Ground-state bootstrap of a triangle of quartic oscillators with a tail

On the whole of ℝ⁴, with ħ = 1, H = ½(p_x² + p_y² + p_z² + p_w²) + V and
  V = (x² + y² + z² + w²) + (x⁴ + y⁴ + z⁴ + w⁴) + 0.5(y − z)⁴ + 0.25[(x − y)⁴ + (x − z)⁴ + (z − w)⁴] + x².
Bound the ground energy E₀ on both sides.

Bounds, including derived ones, are rounded outwards (lower ones down, upper ones up). Widths and growth factors come from the printed numbers, and keep two significant digits.

Expanded, V = 1.5x⁴ − x³y − x³z + 1.5x²y² + 1.5x²z² − xy³ − xz³ + 1.75y⁴ − 2y³z + 3y²z² − 2yz³ + 2z⁴ − z³w + 1.5z²w² − zw³ + 1.25w⁴ + 2x² + y² + z² + w². The ground state is invariant under (x, y, z, w) → (−x, −y, −z, −w). The partial derivatives of V are
  V_x = 6x³ − 3x²y − 3x²z + 3xy² + 3xz² − y³ − z³ + 4x
  V_y = −x³ + 3x²y − 3xy² + 7y³ − 6y²z + 6yz² − 2z³ + 2y
  V_z = −x³ + 3x²z − 3xz² − 2y³ + 6y²z − 6yz² + 8z³ − 3z²w + 3zw² − w³ + 2z
  V_w = −z³ + 3z²w − 3zw² + 5w³ + 2w
Stationarity, ⟨[H, O]⟩ = 0, gives
  O = xp_x: ⟨p_x²⟩ = 6⟨x⁴⟩ − 3⟨x³y⟩ − 3⟨x³z⟩ + 3⟨x²y²⟩ + 3⟨x²z²⟩ − ⟨xy³⟩ − ⟨xz³⟩ + 4⟨x²⟩
  O = yp_y: ⟨p_y²⟩ = −⟨x³y⟩ + 3⟨x²y²⟩ − 3⟨xy³⟩ + 7⟨y⁴⟩ − 6⟨y³z⟩ + 6⟨y²z²⟩ − 2⟨yz³⟩ + 2⟨y²⟩
  O = zp_z: ⟨p_z²⟩ = −⟨x³z⟩ + 3⟨x²z²⟩ − 3⟨xz³⟩ − 2⟨y³z⟩ + 6⟨y²z²⟩ − 6⟨yz³⟩ + 8⟨z⁴⟩ − 3⟨z³w⟩ + 3⟨z²w²⟩ − ⟨zw³⟩ + 2⟨z²⟩
  O = wp_w: ⟨p_w²⟩ = −⟨z³w⟩ + 3⟨z²w²⟩ − 3⟨zw³⟩ + 5⟨w⁴⟩ + 2⟨w²⟩
  O = xp_y − yp_x: −⟨x⁴⟩ − 3⟨x³y⟩ + 3⟨x²yz⟩ + 4⟨xy³⟩ − 6⟨xy²z⟩ + 3⟨xyz²⟩ − 2⟨xz³⟩ + ⟨y⁴⟩ + ⟨yz³⟩ − 2⟨xy⟩ = 0
  O = xp_z − zp_x: −⟨x⁴⟩ − 3⟨x³z⟩ + 3⟨x²yz⟩ − 2⟨xy³⟩ + 3⟨xy²z⟩ − 6⟨xyz²⟩ + 5⟨xz³⟩ − 3⟨xz²w⟩ + 3⟨xzw²⟩ − ⟨xw³⟩ + ⟨y³z⟩ + ⟨z⁴⟩ − 2⟨xz⟩ = 0
So E₀ = ⟨ε⟩, with ε = 4.5x⁴ − 3x³y − 3x³z + 4.5x²y² + 4.5x²z² − 3xy³ − 3xz³ + 5.25y⁴ − 6y³z + 9y²z² − 6yz³ + 6z⁴ − 3z³w + 4.5z²w² − 3zw³ + 3.75w⁴ + 4x² + 2y² + 2z² + 2w².

Every state has ⟨O†O⟩ ≥ 0, and the ground state also has ⟨O†[H, O]⟩ ≥ 0, as O cannot lower its energy. For O = ∂_x + W, with a polynomial W, these are ⟨P⟩ ≥ 0 and ⟨N⟩ ≥ 0, where
  P = xV_x + W² − W_x, N = ½V_xx − 2WV_x + 0.5|∇W|², and likewise in the other variables.

From below:
  O = ∂_x + 2.5x − 0.1y − 0.1z: P₁ = 6x⁴ − 3x³y − 3x³z + 3x²y² + 3x²z² − xy³ − xz³ + 10.25x² − 0.5xy − 0.5xz + 0.01y² + 0.02yz + 0.01z² − 2.5
  O = ∂_y − 0.1x + 2.2y − 0.2z: P₂ = −x³y + 3x²y² − 3xy³ + 7y⁴ − 6y³z + 6y²z² − 2yz³ + 0.01x² − 0.44xy + 0.04xz + 6.84y² − 0.88yz + 0.04z² − 2.2
  O = ∂_z − 0.1x − 0.2y + 2.4z − 0.1w: P₃ = −x³z + 3x²z² − 3xz³ − 2y³z + 6y²z² − 6yz³ + 8z⁴ − 3z³w + 3z²w² − zw³ + 0.01x² + 0.04xy − 0.48xz + 0.02xw + 0.04y² − 0.96yz + 0.04yw + 7.76z² − 0.48zw + 0.01w² − 2.4
  O = ∂_w − 0.1z + 1.9w: P₄ = −z³w + 3z²w² − 3zw³ + 5w⁴ + 0.01z² − 0.38zw + 5.61w² − 1.9
  ε − 0.5P₁ − 0.5P₂ − 0.5P₃ − 0.5P₄ = 1.5x⁴ − x³y − x³z + 1.5x²y² + 1.5x²z² − xy³ − xz³ + 1.75y⁴ − 2y³z + 3y²z² − 2yz³ + 2z⁴ − z³w + 1.5z²w² − zw³ + 1.25w⁴ − 1.135x² + 0.45xy + 0.47xz − 0.01xw − 1.445y² + 0.91yz − 0.02yw − 1.91z² + 0.43zw − 0.81w² + 4.5
This is 3.84 plus a sum of squares, whose exact Gram matrix has size 11.
Hence E₀ ≥ 3.84.

From above:
  O = ∂_x + 3.1x − 0.1y − 0.1z: N₅ = −37.2x⁴ + 19.8x³y + 19.8x³z − 19.2x²y² − 1.2x²yz − 19.2x²z² + 6.8xy³ + 0.6xy²z + 0.6xyz² + 6.8xz³ − 0.2y⁴ − 0.2y³z − 0.2yz³ − 0.2z⁴ − 15.8x² − 2.2xy − 2.2xz + 1.5y² + 1.5z² + 6.815
  O = ∂_y − 0.1x + 3.1y − 0.2z: N₆ = −0.2x⁴ + 6.8x³y − 0.4x³z − 19.2x²y² + 1.2x²yz + 20xy³ − 2.4xy²z + 1.2xyz² − 0.4xz³ − 43.4y⁴ + 40y³z − 39.6y²z² + 14.8yz³ − 0.8z⁴ + 1.5x² − 2.6xy − 1.9y² − 5.2yz + 3z² + 5.83
  O = ∂_z − 0.1x − 0.2y + 3.3z − 0.1w: N₇ = −0.2x⁴ − 0.4x³y + 7.2x³z − 0.2x³w + 1.2x²yz − 20.4x²z² + 0.6x²zw − 0.4xy³ + 1.2xy²z − 2.4xyz² + 21.4xz³ − 1.2xz²w + 0.6xzw² − 0.2xw³ − 0.8y⁴ + 15.6y³z − 0.4y³w − 42y²z² + 1.2y²zw + 42.8yz³ − 2.4yz²w + 1.2yzw² − 0.4yw³ − 52.8z⁴ + 21.4z³w − 20.4z²w² + 7.2zw³ − 0.2w⁴ + 1.5x² − 2.6xz + 3y² − 5.2yz − 1.2z² − 2.6zw + 1.5w² + 6.475
  O = ∂_w − 0.1z + 2.8w: N₈ = −0.2z⁴ + 6.2z³w − 17.4z²w² + 17.8zw³ − 28w⁴ + 1.5z² − 2.6zw − 3.7w² + 4.925
  −ε − 0.18N₅ − 0.18N₆ − 0.17N₇ − 0.2N₈ = 2.266x⁴ − 1.72x³y − 1.716x³z + 0.034x³w + 2.412x²y² − 0.204x²yz + 2.424x²z² − 0.102x²zw − 1.756xy³ + 0.12xy²z + 0.084xyz² − 1.79xz³ + 0.204xz²w − 0.102xzw² + 0.034xw³ + 2.734y⁴ − 3.816y³z + 0.068y³w + 5.268y²z² − 0.204y²zw − 3.904yz³ + 0.408yz²w − 0.204yzw² + 0.068yw³ + 3.196z⁴ − 1.878z³w + 2.448z²w² − 1.784zw³ + 1.884w⁴ − 1.681x² + 0.864xy + 0.838xz − 2.438y² + 1.82yz − 2.906z² + 0.962zw − 1.515w² − 4.36185
This is −5.42 plus a sum of squares, whose exact Gram matrix has size 11.
Hence E₀ ≤ 5.42.

Give weight 1 to x, y, z and w and weight 2 to each momentum. Both conditions, for all O up to a total weight, and stationarity, for products of two such O, form a semidefinite program in the moments. Its least and greatest ⟨H⟩ bound E₀, and its duals are checked exactly. The width between the bounds is relative to the zero-point energy, E₀ − min V ≈ 4.46.

constraints | free moments | lower | upper | width | seconds
⟨V⟩ with position moments only | 45 | 0 | none | — | 0.04
weight 2, without ⟨O†[H, O]⟩ ≥ 0 | 39 | 3.93 | none | — | 0.06
weight 2 (19 operators) | 39 | 3.93 | 5.26 | 0.30 | 0.1
weight 3 (55 operators) | 143 | 4.4551 | 4.499 | 0.0098 | 2

Trial states give E₀ ≤ 4.512 (Hartree product) and E₀ ≤ 4.4578 (15 oscillator states a variable). The bootstrap's upper bound passes the first at weight 3.

With constraints left out at weight 3, each bound's distance from the opposite end of the best interval, [4.4551, 4.4578], grows by the factor in brackets:

restriction | lower | upper
momenta appear in no product | 4.4478 (×3.7) | 5.20 (×17)
no O above weight 2 mixes variables | 4.404 (×20) | 4.56 (×2.4)
⟨O†O⟩ only without momenta | 2.31 (×800) | 5.22 (×17)
no O of weight 3 acts on z | 4.29 (×62) | 4.75 (×6.7)

The same constraints bound other means. The further columns are uncertified.

mean of | certified at weight 3 | a loose optimum at weight 2, without ⟨O†[H, O]⟩ ≥ 0 | Hartree product state
x² | [0.1777, 0.1802] | 0.20 | 0.18
y² | [0.1920, 0.1968] | 0.23 | 0.19
z² | [0.1819, 0.1863] | 0.21 | 0.17
w² | [0.2127, 0.2178] | 0.26 | 0.21
xy | [0.0136, 0.0163] | 0.011 | 0 within 10⁻⁴
zw | [0.0142, 0.0185] | 0.013 | 0 within 10⁻⁴
yw | [0.0014, 0.0056] | 0.0029 | 0 within 10⁻⁴
x⁴ | [0.0919, 0.0957] | 0.051 | 0.089
p_x² | [1.411, 1.424] | 1.24 | 1.43

The covariance of x and y is in [0.0136, 0.0163], so they are correlated. The variance of x is at least 0.177, so the dipole sum rule makes its polarizability at least 4 × 0.177² ≥ 0.125. The harmonic approximation min V + ½Σω, with min V ≈ 0 and ω ≈ 1.41, 1.41, 1.41, 2, gives 3.115, which is provably too low.